Limits on short-range order in an alloy on the square-octagon lattice

The infinite square-octagon lattice consists of the integer points (x, y) with exactly one coordinate divisible by 3, with metric R² = x² + y². A fraction θ of the sites hold solute atoms (n = 1), and the rest host atoms (n = 0). Each symmetry class of pairs has a mean P = ⟨nᵢnⱼ⟩ and a Warren–Cowley parameter α = (P − θ²)/(θ − θ²).

class | R² | example | pairs per site
1 | 1 | (1,0) to (2,0) | 1/2
2 | 2 | (1,0) to (0,1) | 1
4 | 5 | (2,0) to (0,1) | 2
5 | 8 | (2,0) to (0,2) | 1

Bound α₅ from both sides, over all arrangements with (θ, α₁, α₂, α₄) = (1/2, −1, 0.4, −0.4), (1/4, 0.8, −0.2, −0.3), (1/4, −0.3, 0.35, −0.3), (1/3, 0.15, −0.4, −0.5) or (1/3, −0.05, −0.4, −0.4).

An inequality that holds in every state of a small cluster can be averaged over all the cluster's symmetry images. That makes it a linear constraint on the moments (θ, P₁, P₂, P₄, P₅) in any configuration, periodic or not. Below, a, b, c, … are the values on a cluster's sites, in order, and brackets give the classes of their pairs. Coexisting domains of periodic structures attain any weighted mean of their moments.

For (1/2, −1, 0.4, −0.4), P = (1 + α)/4.
Trivially P₁ ≥ 0, so α₁ ≥ −1. Let I be solute atoms only where x − y ≡ 2 mod 3 (4-site cell), with moments (1/2, 0, 1/4, 1/4, 1/4). Pure I attains it.
On the pair a (1,0), b (2,0) [in class 1], L₁ = ⟨b(1−a)⟩ = θ − P₁ ≥ 0.
P₁ = θ − L₁ ≤ 1/2, so α₁ ≤ 1. Let II be the pure host, with moments (0, 0, 0, 0, 0). Let III be the pure solute, with moments (1, 1, 1, 1, 1). The mixture (1/2) II + (1/2) III attains it.

Now fix α₁ = −1, so that P₁ = 0.
Trivially P₂ ≥ 0, so α₂ ≥ −1. Let IV be solute atoms only where 3x + y ≡ 0, 1, 5 mod 6 (8-site cell), with moments (1/2, 0, 0, 1/2, 0). Pure IV attains it.
On (1,0), (0,1) [in class 2], L₂ = ⟨b(1−a)⟩ = θ − P₂ ≥ 0.
P₂ = θ − L₂ ≤ 1/2, so α₂ ≤ 1. Let V be solute atoms only where x + y ≡ 0 mod 2 (8-site cell), with moments (1/2, 0, 1/2, 0, 1/2). Pure V attains it.

Now fix α₂ = 0.4, so that P₁ = 0 and P₂ = 7/20.
On the triangle a (1,0), b (2,0), c (0,1) [ab in class 1; ac in 2; bc in 4], the integer N = a+b+c has ⟨N⟩ = 3θ and ⟨N²⟩ = 3θ + 2P₁ + 2P₂ + 2P₄, so (N−1)(N−2) ≥ 0 gives L₃ = 1 − 3θ + P₁ + P₂ + P₄ ≥ 0.
P₄ = 3θ + L₃ − 1 − P₁ − P₂ ≥ 3/20, so α₄ ≥ −2/5. The mixture (3/10) IV + (7/10) V attains it.
On the sites of L₃, (a+b−c)(a+b−c−1) ≥ 0 gives L₄ = θ + P₁ − P₂ − P₄ ≥ 0.
P₄ = θ + P₁ − P₂ − L₄ ≤ 3/20, so α₄ ≤ −2/5. The mixture (3/10) IV + (7/10) V attains it.

Now fix α₄ = −0.4, so that P₁ = 0, P₂ = 7/20 and P₄ = 3/20.
On (1,0), (2,0), (0,2) [ab in 1; ac in 4; bc in 5], (a+b+c−1)(a+b+c−2) ≥ 0 gives L₅ = 1 − 3θ + P₁ + P₄ + P₅ ≥ 0.
P₅ = 3θ + L₅ − 1 − P₁ − P₄ ≥ 7/20, so α₅ ≥ 2/5. The mixture (3/10) IV + (7/10) V attains it.
On the sites of L₅, (a+b−c)(a+b−c−1) ≥ 0 gives L₆ = θ + P₁ − P₄ − P₅ ≥ 0.
P₅ = θ + P₁ − P₄ − L₆ ≤ 7/20, so α₅ ≤ 2/5. The mixture (3/10) IV + (7/10) V attains it. That forces α₅ = 2/5.

For (1/4, 0.8, −0.2, −0.3), P = (1 + 3α)/16, so P₁ = 17/80, P₂ = 1/40 and P₄ = 1/160.
Trivially P₅ ≥ 0, so α₅ ≥ −1/3. Let VI be solute atoms only where x ≡ 1 mod 3 (4-site cell), with moments (1/4, 0, 0, 0, 0). Let VII be solute atoms only at (0,−1), (−1,0), (1,0), (0,1), with periods (6,0), (0,6) (16-site cell), with moments (1/4, 0, 1/4, 0, 0). Let VIII be solute atoms only where x ≡ 1, 2 mod 3 (4-site cell), with moments (1/2, 1/2, 0, 0, 0). The mixture (7/16) II + (1/40) VI + (1/10) VII + (1/80) IV + (17/40) VIII attains it.
On the sites of L₅, (a−b+c)(a−b+c−1) ≥ 0 gives L₇ = θ − P₁ + P₄ − P₅ ≥ 0.
P₅ = θ − P₁ + P₄ − L₇ ≤ 7/160, so α₅ ≤ −1/10. Let IX be solute atoms only at (0,−1), (0,1), (2,3), (4,3), with periods (6,0), (0,6) (16-site cell), with moments (1/4, 0, 0, 0, 1/4). Let X be solute atoms only where y ≡ 0 mod 2 (8-site cell), with moments (1/2, 1/4, 0, 1/4, 1/2). The mixture (39/80) II + (1/40) IX + (1/20) V + (1/40) X + (33/80) VIII attains it. These bounds on α₅ span 18% of a lone pair's range, −1/3 to 1. They rule out α₅ = 0.

For (1/4, −0.3, 0.35, −0.3), P = (1 + 3α)/16, so P₁ = 1/160, P₂ = 41/320 and P₄ = 1/160.
Trivially P₅ ≥ 0, so α₅ ≥ −1/3. The mixture (1/40) II + (7/16) VI + (41/80) VII + (1/80) IV + (1/80) VIII attains it.
P₅ = θ + P₁ − P₄ − L₆ ≤ 1/4, so α₅ ≤ 1. The mixture (9/32) II + (7/16) IX + (41/160) V + (1/40) X attains it. These bounds on α₅ span 100% of a lone pair's range, −1/3 to 1.

For (1/3, 0.15, −0.4, −0.5), P = (1 + 2α)/9, so P₁ = 13/90, P₂ = 1/45 and P₄ = 0.
On a (1,0), b (2,0), c (0,1), d (0,2) [ab, cd in 1; ac in 2; ad, bc in 4; bd in 5], N = a+b+c+d has ⟨N⟩ = 4θ and ⟨N²⟩ = 4θ + 4P₁ + 2P₂ + 4P₄ + 2P₅, so (N−1)(N−2) ≥ 0 gives L₈ = 1 − 4θ + 2P₁ + P₂ + 2P₄ + P₅ ≥ 0.
P₅ = 4θ + L₈ − 1 − 2P₁ − P₂ − 2P₄ ≥ 1/45, so α₅ ≥ −2/5. The mixture (2/3) VI + (2/45) V + (13/45) VIII attains it.
P₅ = θ − P₁ + P₄ − L₇ ≤ 17/90, so α₅ ≤ 7/20. The mixture (2/3) IX + (2/45) V + (13/45) VIII attains it. These bounds on α₅ span 50% of a lone pair's range, −1/2 to 1.

For (1/3, −0.05, −0.4, −0.4), P = (1 + 2α)/9, so P₁ = 1/10, P₂ = 1/45 and P₄ = 1/45.
P₅ = 4θ + L₈ − 1 − 2P₁ − P₂ − 2P₄ ≥ 1/15, so α₅ ≥ −1/5. Let XI be solute atoms only where 2x + 3y ≡ 0, 4 mod 6 (8-site cell), with moments (3/8, 0, 0, 1/8, 1/4). The mixture (26/45) VI + (8/45) XI + (2/45) V + (1/5) VIII attains it.
On a (1,0), b (2,0), c (0,1), d (3,1), e (0,2), f (3,2), add these lines, whose means follow the arrows:
  e + f − 2(a + b + c + d) → −6θ
  2ab → 2P₁
  2(ac + bd) → 4P₂
  2(ad + bc) + ae + bf → 6P₄
  −(af + be) → −2P₅
  2cd − 2ef → 0, in a further class 6′, with R² = 9
Over 2⁶ states the least sum is −2, so L₉ = 1 − 3θ + P₁ + 2P₂ + 3P₄ − P₅ ≥ 0.
P₅ = 1 − 3θ + P₁ + 2P₂ + 3P₄ − L₉ ≤ 19/90, so α₅ ≤ 9/20. The mixture (26/45) IX + (8/45) XI + (2/45) V + (1/5) VIII attains it. These bounds on α₅ span 43% of a lone pair's range, −1/2 to 1.

The searches whose results were kept took 0.08 s, with candidate clusters and inequalities already listed.